Rabi model: which of two sectors lies lower

A doublet (σz = ±1, σ₊ = σ₋† = |↑⟩⟨↓|) couples to an untruncated oscillator a. In units of a's quantum,
H = a†a + 0.1σz + (a + a†)(σ₊ + σ₋).
E₁ is the lowest energy among the states that H connects to |0,↓⟩ (no quanta), and E₂ the same for |0,↑⟩. Enclose E₂ − E₁.

Bounds, which may include a small safety margin, are rounded outwards (lower ones down, upper ones up), and pivots are rounded down. Gaps come from the printed numbers.

First sector. aσ₊ annihilates |0,↓⟩, and a†σ₊ and a†σ₋ alternately generate |0,↓⟩, |1,↑⟩, |2,↓⟩, |3,↑⟩, |4,↓⟩, …. In this chain d(n) = ⟨n|H|n⟩ and β(n) = ⟨n−1|H|n⟩², counting sites from 0.
|2j,↓⟩: d(2j) = 2j − 0.1, β(2j) = 2j.
|2j+1,↑⟩: d(2j+1) = (2j+1) + 0.1 = 2j + 1.1, β(2j+1) = 2j+1.
Thus d = −0.1, 1.1, 1.9, 3.1, 3.9, 5.1, 5.9, 7.1, … and β = 0, 1, 2, 3, 4, 5, 6, 7, ….

Second sector. aσ₋ annihilates |0,↑⟩, and a†σ₋ and a†σ₊ alternately generate |0,↑⟩, |1,↓⟩, |2,↑⟩, |3,↓⟩, |4,↑⟩, ….
|2j,↑⟩: d(2j) = 2j + 0.1, β(2j) = 2j.
|2j+1,↓⟩: d(2j+1) = (2j+1) − 0.1 = 2j + 0.9, β(2j+1) = 2j+1.
Thus d = 0.1, 0.9, 2.1, 2.9, 4.1, 4.9, 6.1, 6.9, … and β = 0, 1, 2, 3, 4, 5, 6, 7, ….

In the first sector, ψ = (50, −46, 33, −19, 9, −4, 1) has Σψ² = 6164 and Σdψ² = −250 + 2327.6 + 2069.1 + 1119.1 + 315.9 + 81.6 + 5.9 = 5669.2, and the links subtract 2(2300√1 + 1518√2 + 627√3 + 171√4 + 36√5 + 4√6) ≥ 11930.1, so ⟨H⟩ ≤ (5669.2 − 11930.1)/6164 ≤ −1.015. For any weight q > 0, a link can lower the energy by at most qψ(n)² + (β/q)ψ(n−1)², by a completed square. So H ≥ diag R, with R(n) = d(n) − q(n) − β(n+1)/q(n+1) and q(0) = 0. In the second sector, q(2j) = 0.8(2j) and q(2j+1) = 0.8(2j+1) give
R(2j) = 2j + 0.1 − 0.8(2j) − 1.25 = 0.4j − 1.15,
R(2j+1) = 2j + 0.9 − 0.8(2j+1) − 1.25 = 0.4j − 1.15.
Beyond site 7, R(n) ≥ R(8) = 0.45 ≥ x = −0.991, so there the pivots of H − x, eliminated inwards by p(n) = d(n) − x − β(n+1)/p(n+1), are at least q(n). From q(8) = 6.4, rounding down:
p(7): 7.891 − 8/6.4 → 6.641
p(6): 7.091 − 7/6.641 → 6.036
p(5): 5.891 − 6/6.036 → 4.896
p(4): 5.091 − 5/4.896 → 4.069
p(3): 3.891 − 4/4.069 → 2.907
p(2): 3.091 − 3/2.907 → 2.059
p(1): 1.891 − 2/2.059 → 0.919
p(0): 1.091 − 1/0.919 → 0.002
All are positive, so E₂ ≥ −0.991 > −1.015 ≥ E₁.

Conversely, for E₂, ψ = (46, −50, 34, −20, 10, −5, 2, −1) has Σψ² = 6302 and Σdψ² = 211.6 + 2250 + 2427.6 + 1160 + 410 + 122.5 + 24.4 + 6.9 = 6613, and the links subtract 2(2300√1 + 1700√2 + 680√3 + 200√4 + 50√5 + 10√6 + 2√7) ≥ 12847, so ⟨H⟩ ≤ (6613 − 12847)/6302 ≤ −0.989. For E₁, q(2j) = 0.8(2j) and q(2j+1) = 0.8(2j+1) give
R(2j) = 2j − 0.1 − 0.8(2j) − 1.25 = 0.4j − 1.35,
R(2j+1) = 2j + 1.1 − 0.8(2j+1) − 1.25 = 0.4j − 0.95.
Beyond site 6, R(n) ≥ R(7) = 0.25 ≥ x = −1.018, and from q(7) = 5.6:
p(6): 6.918 − 7/5.6 → 5.668
p(5): 6.118 − 6/5.668 → 5.059
p(4): 4.918 − 5/5.059 → 3.929
p(3): 4.118 − 4/3.929 → 3.099
p(2): 2.918 − 3/3.099 → 1.949
p(1): 2.118 − 2/1.949 → 1.091
p(0): 0.918 − 1/1.091 → 0.001
Hence 0.024 ≤ E₂ − E₁ ≤ −0.989 + 1.018 = 0.029.

With more digits, and the two gaps' sum relative to the splitting of about 0.0271:
last site kept | E₁ | E₂ | both gaps/splitting | decided | time
1 | [−1.13, −0.66] | [−1.16, −0.57] | 39 | no | 7 ms
2 | [−1.08, −0.88] | [−1.04, −0.84] | 15 | no | 9 ms
4 | [−1.022, −1.006] | [−0.994, −0.977] | 1.2 | yes | 6 ms
7 | [−1.016796, −1.016722] | [−0.989709, −0.989619] | 0.0061 | yes | 7 ms
9 | [−1.0167790, −1.0167779] | [−0.9896873, −0.9896860] | 8.9e-5 | yes | 7 ms
So 0.0270906 ≤ E₂ − E₁ ≤ 0.0270930 from the last row, against 0.2 without the coupling. The last row's upper states have ⟨a†a⟩ ≈ 0.943 and ⟨σz⟩ ≈ −0.200, against ⟨a†a⟩ ≈ 1.05 and ⟨σz⟩ ≈ 0.071 (uncertified).

With the couplings scaled by λ:
λ | E₂ − E₁
0.25 | [0.175, 0.176]
0.5 | [0.120, 0.121]
0.75 | [0.0647, 0.0648]
1 | [0.0270, 0.0271]
1.25 | [0.00881, 0.00882]
1.5 | [0.00222, 0.00223]
2 | [0.0000672, 0.0000673]